Magnetization steps of spins 1 on a 12-site fragment of the triangular lattice

All 12 sites have spin s = 1. H = Σ J Sᵢ·Sⱼ over 16 bonds:
J = 1 on 1–2, 1–7, 2–3, 2–7, 3–4, 3–8, 4–5, 4–8, 5–6, 5–9, 6–9, 8–10, 8–11, 10–11, 10–12, 11–12
Bound the lowest energy E(S) of each total spin. With M the total Sᶻ, which M are provably the ground state's in H − hM?

Bounds on E(S) are rounded outwards (lower ones down, upper ones up), and the largest ε is rounded up. Gaps, steps and percentages come from the printed numbers.

The polarized state has E(12) = 16×1 = 16. A magnon Σ uᵢS⁻ᵢ lowers this by ε if εuᵢ = Σⱼ J sⱼ(uᵢ − uⱼ). Here Σⱼ J sⱼ is 2 on {1,6,7,9,12}, 3 on {2,3,4,5,10,11} and 4 on {8}, which leads to ε(ε − 3)⁴(ε − 4)²(ε² − 5ε + 1)(ε³ − 7ε² + 9ε − 2) = 0. The largest ε is the top root of ε³ − 7ε² + 9ε − 2, just under 5.4027. With each spin split into 2s spins 1/2, magnons are bosons whose hard cores and SᶻSᶻ repulsion (J > 0) only raise the energy, so E(12 − k) ≥ 16 − 5.4027k, and ε is the saturation field.

For S = 5, split H − 2M into solvable pieces, whose minima add up to a lower bound. S(A) sums the spins on the sites A, and a ⊗ b → c gives the sizes of two spins and of their sum. M′ is a piece's own M:
  S₂·S₃ is least at 1 ⊗ 1 → 0: −2; likewise S₄·S₅
  S₈·S(10,11) is least at 1 ⊗ 2 → 1: −3
  0.5 S(1,2,7)² − 2M′ is least at spin 1: 0.5×2 − 2×1 = −1; likewise S(5,6,9)²
  0.5 S(3,4,8)² − 2M′ is least at spin 1: 0.5×2 − 2×1 = −1
  0.5 S(10,11,12)² − 2M′ is least at spin 1: 0.5×2 − 2×1 = −1
The pieces' fields total 2 on every site. Subtract the squares' s(s+1) terms, 12. The sum is −2×2 − 3 − 2×1 − 1 − 1 − 12 = −23, so at M = S, E(S) ≥ −23 + 2S.

A moment bound minimizes ⟨H⟩ requiring only ⟨O†O⟩ ≥ 0 for spin polynomials O of a given degree (at degree 3, scalars and vectors on connected sites), and that S² acts as S(S+1) in the moments used. From degree 2 it also uses two facts about a sector's lowest state: ⟨[H, Sᵢ·Sⱼ×Sₖ]⟩ = 0, and ⟨[O, [H, O]]⟩ ≥ 0 for O = Σ c Sᵢ·Sⱼ. At S = 5 the sizes are 23 (<0.1 s), 494 (0.4 s) and 1091 (1 s) moments. Certified bounds on E(S), with the pieces retuned for each S:
S | multiplets | magnons ≥ | pieces ≥ | degree 1 ≥ | degree 2 ≥ | degree 3 ≥ | trial ≤
11 | 11 | 10.597 | 10.222 | 1.144 | 10.511 | 10.597 | 10.598
10 | 66 | 5.194 | 5.333 | −2.877 | 5.800 | 6.087 | 6.147
9 | 274 | −0.209 | 0.666 | −6.480 | 1.651 | 1.924 | 2.022
8 | 869 | −5.611 | −3.334 | −9.660 | −2.022 | −1.792 | −1.705
7 | 2211 | −11.014 | −7.100 | −12.399 | −5.261 | −4.922 | −4.732
6 | 4642 | −16.417 | −10.250 | −14.630 | −8.080 | −7.807 | −7.706
5 | 8162 | −21.819 | −13.000 | −16.249 | −10.401 | −10.247 | −10.202
4 | 12,078 | −27.222 | −15.000 | −17.442 | −12.043 | −11.864 | −11.823
3 | 14,938 | −32.625 | −16.000 | −18.300 | −13.298 | −13.075 | −12.917
2 | 15,026 | −38.027 | −17.000 | −18.822 | −14.198 | −14.034 | −13.970
1 | 11,298 | −43.430 | −18.000 | −19.001 | −14.719 | −14.518 | −14.465
0 | 4213 | −48.833 | −19.000 | −18.751 | −14.887 | −14.584 | −14.563

Relative to the spectrum's width, about 16 + 14.563 = 30.563, the worst gaps to the trial energies are 112% for magnons (at S = 0), 15% for pieces (at S = 0), 31% for degree 1 (at S = 11), 1.7% for degree 2 (at S = 7) and 0.62% for degree 3 (at S = 7).

M = S is lowest wherever its trial energy − hS is below the lower bound − hS′ of every other spin S′. That proves these steps below saturation:
  M = 0 between h = 0 and −14.518 + 14.563 = 0.045
  M = 1 between h = −14.465 + 14.584 = 0.119 and −14.034 + 14.465 = 0.431
  M = 2 between h = −13.97 + 14.518 = 0.548 and −13.075 + 13.97 = 0.895
  M = 4 between h = −11.823 + 13.075 = 1.252 and −10.247 + 11.823 = 1.576
  M = 5 between h = −10.202 + 11.864 = 1.662 and −7.807 + 10.202 = 2.395
  M = 6 between h = −7.706 + 10.247 = 2.541 and −4.922 + 7.706 = 2.784
  M = 8 between h = −1.705 + 4.922 = 3.217 and 1.924 + 1.705 = 3.629
  M = 9 between h = 2.022 + 1.792 = 3.814 and 6.087 − 2.022 = 4.065
  M = 10 between h = 6.147 − 1.924 = 4.223 and 10.597 − 6.147 = 4.45
  M = 11 between h = 10.598 − 6.087 = 4.511 and 16 − 10.598 = 5.402
The widest of these, at 11/12 of the full M, spans 16% of the saturation field. The table leaves M = 3 and 7 undecided.